Six-state clock model on the fcc lattice, with J₁ and J₃

The infinite fcc lattice consists of the integer points (x, y, z) with x + y + z even, with metric R² = x² + y² + z². Each site has an angle φ that is a multiple of 60°, and H = Σ 2J cos(φᵢ − φⱼ), counting each pair once, with couplings labelled by symmetry class.

class | R² | example | pairs per site
1 | 2 | (0,0,0) to (1,1,0) | 6
3 | 6 | (0,0,0) to (2,1,1) | 12

Bound the ground-state energy per site, E₀, for (J₁, J₃) = (2, 1), (2, −1) and (−1, 1).

With spatial averages C = ⟨2cos(φᵢ − φⱼ)⟩, the energy per site is E = 6J₁C₁ + 12J₃C₃. An inequality that holds in every state of a small cluster can be averaged over all the cluster's symmetry images. That makes it a linear constraint on these moments in any configuration, periodic or not. Below, a, b, c, … are the values on a cluster's sites, in order, and brackets give the classes of their pairs. Each step adds a constraint that the last optimum violates, and minimizes E again. The steps were picked from a wider search, with the final certificate known.

For (2, 1), E = 12C₁ + 12C₃. Term by term, E ≥ −48 at the moments (C₁, C₃) = (−2, −2).
On the equilateral triangle a (1,2,−1), b (0,0,0), c (2,1,1) [all pairs in class 3], with [ab] for 2cos(a − b), [ab] + [ac] + [bc] ≥ −3 in all 6³ states, so L₁ = 1 + C₃ ≥ 0. It was −1 at the last optimum; now linear programming gives E ≥ −36 at (−2, −1).
On the equilateral triangle a (0,0,0), b (1,1,0), c (1,0,1) [all pairs in class 1], [ab] + [ac] + [bc] ≥ −3 in all 6³ states, so L₂ = 1 + C₁ ≥ 0. It was −1; now E ≥ −24 at (−1, −1).
On the centred triangle a (0,1,−1), b (−1,−1,0), c (0,0,0), d (1,0,1) [ac, bc, cd in class 1; ab, ad, bd in 3], 2[ab] + [ac] + 2[ad] + [bc] + 2[bd] + [cd] ≥ −6 in all 6⁴ states, so L₃ = 2 + C₁ + 2C₃ ≥ 0. It was −1; now E ≥ −18 at (−1, −1/2).
On the regular tetrahedron a (0,0,0), b (1,1,0), c (1,0,1), d (0,1,1) [all pairs in class 1], [ab] + [ac] + [ad] + [bc] + [bd] + [cd] ≥ −4 in all 6⁴ states, so L₄ = 2 + 3C₁ ≥ 0. It was −1; now E ≥ −16 at (−2/3, −2/3).
The certificate is E + 16 = 6L₃ + 2L₄, in which no term is negative. From above, a search of periodic cells suggests φ = 240° where y ≡ 0 mod 2; otherwise φ = 60° (2-site cell). Per cell 2cos(φᵢ − φⱼ) sums to −8 over 12 and −16 over 24 pairs, which matches the optimum, so E₀ = −16.
Relative to the ordering energy (a uniformly random configuration’s energy minus this one’s), 16, the gap went 200%, 125%, 50%, 13%, 0, and dropping one constraint reopens it to 25% (L₃) or 13% (L₄). For general couplings the multipliers are 6J₃ on L₃ and 2J₁ − 2J₃ on L₄. Varying J₃ alone, the proof holds for 0 ≤ J₃ ≤ 2. Below 0 the structure is beaten by φ = 240° where 2x + z ≡ 0 mod 4; φ = 180° for 1; φ = 60° for 2; otherwise φ = 0° (4-site cell), with moments (−2/3, 2/3).

For (2, −1), E = 12C₁ − 12C₃. With L₁ to L₄, E ≥ −32 at (−2/3, 2).
On (2,0,0), (1,1,0), (0,−1,1) [ab in 1; ac, bc in 3], 2[ab] − 3[ac] − 3[bc] ≥ −8 in all 6³ states, so L₅ = 4 + C₁ − 3C₃ ≥ 0. It was −8/3; now E ≥ −64/3 at (−2/3, 10/9).
On the tetrahedron a (0,−1,−1), b (2,0,0), c (1,1,0), d (1,0,1) [bc, bd, cd in 1; ab, ac, ad in 3], −3[ab] − 3[ac] − 3[ad] + 2[bc] + 2[bd] + 2[cd] ≥ −10 in all 6⁴ states, so L₆ = 10 + 6C₁ − 9C₃ ≥ 0. It was −4; now E ≥ −16 at (−2/3, 2/3).
The certificate is E + 16 = (4/3)L₄ + (4/3)L₆. Take φ = 240° where 2x + z ≡ 0 mod 4; φ = 180° for 1; φ = 60° for 2; otherwise φ = 0° (4-site cell). Per cell 2cos(φᵢ − φⱼ) sums to −16 over 24 and 32 over 48 pairs, which matches the optimum, so E₀ = −16.
Relative to the ordering energy, 16, the gap went 100%, 33%, 0, and dropping one constraint reopens it to 8.3% (L₄) or 33% (L₆). The simpler choice of φ = 240° where y ≡ 0 mod 2; otherwise φ = 60° (2-site cell) has moments (−2/3, −2/3), so the certificate's nonzero term is L₆ = 12, and it lies (4/3)·12 = 16 above the lower bound.

For (−1, 1), E = −6C₁ + 12C₃. With L₁ to L₆, E ≥ −24 at (2, −1).
On (0,0,0), (1,1,0), (−1,0,1) [ab, ac in 1; bc in 3], −3[ab] − 3[ac] + 2[bc] ≥ −8 in all 6³ states, so L₇ = 4 − 3C₁ + C₃ ≥ 0. It was −3; now E ≥ −18 at (1, −1).
On the sites of L₃, 2[ab] − [ac] + 2[ad] − [bc] + 2[bd] − [cd] ≥ −6 in all 6⁴ states, so L₈ = 2 − C₁ + 2C₃ ≥ 0. It was −1; now E ≥ −12 at (6/5, −2/5).
The certificate is E + 12 = 6L₈. Take φ = 180° where z ≡ 0, 1 mod 4; otherwise φ = 0° (4-site cell). Per cell 2cos(φᵢ − φⱼ) sums to 16 over 24 and −32 over 48 pairs, and the moments are (2/3, −2/3), so E₀ = −12.
Relative to the ordering energy, 12, the gap went 100%, 50%, 0, and dropping one constraint reopens it to 50% (L₈). The simpler choice of φ = 240° where y ≡ 0 mod 2; otherwise φ = 60° (2-site cell) has moments (−2/3, −2/3), so the certificate's nonzero term is L₈ = 4/3, and it lies 6·(4/3) = 8 above the lower bound.

The searches whose results were kept took 0.2 s.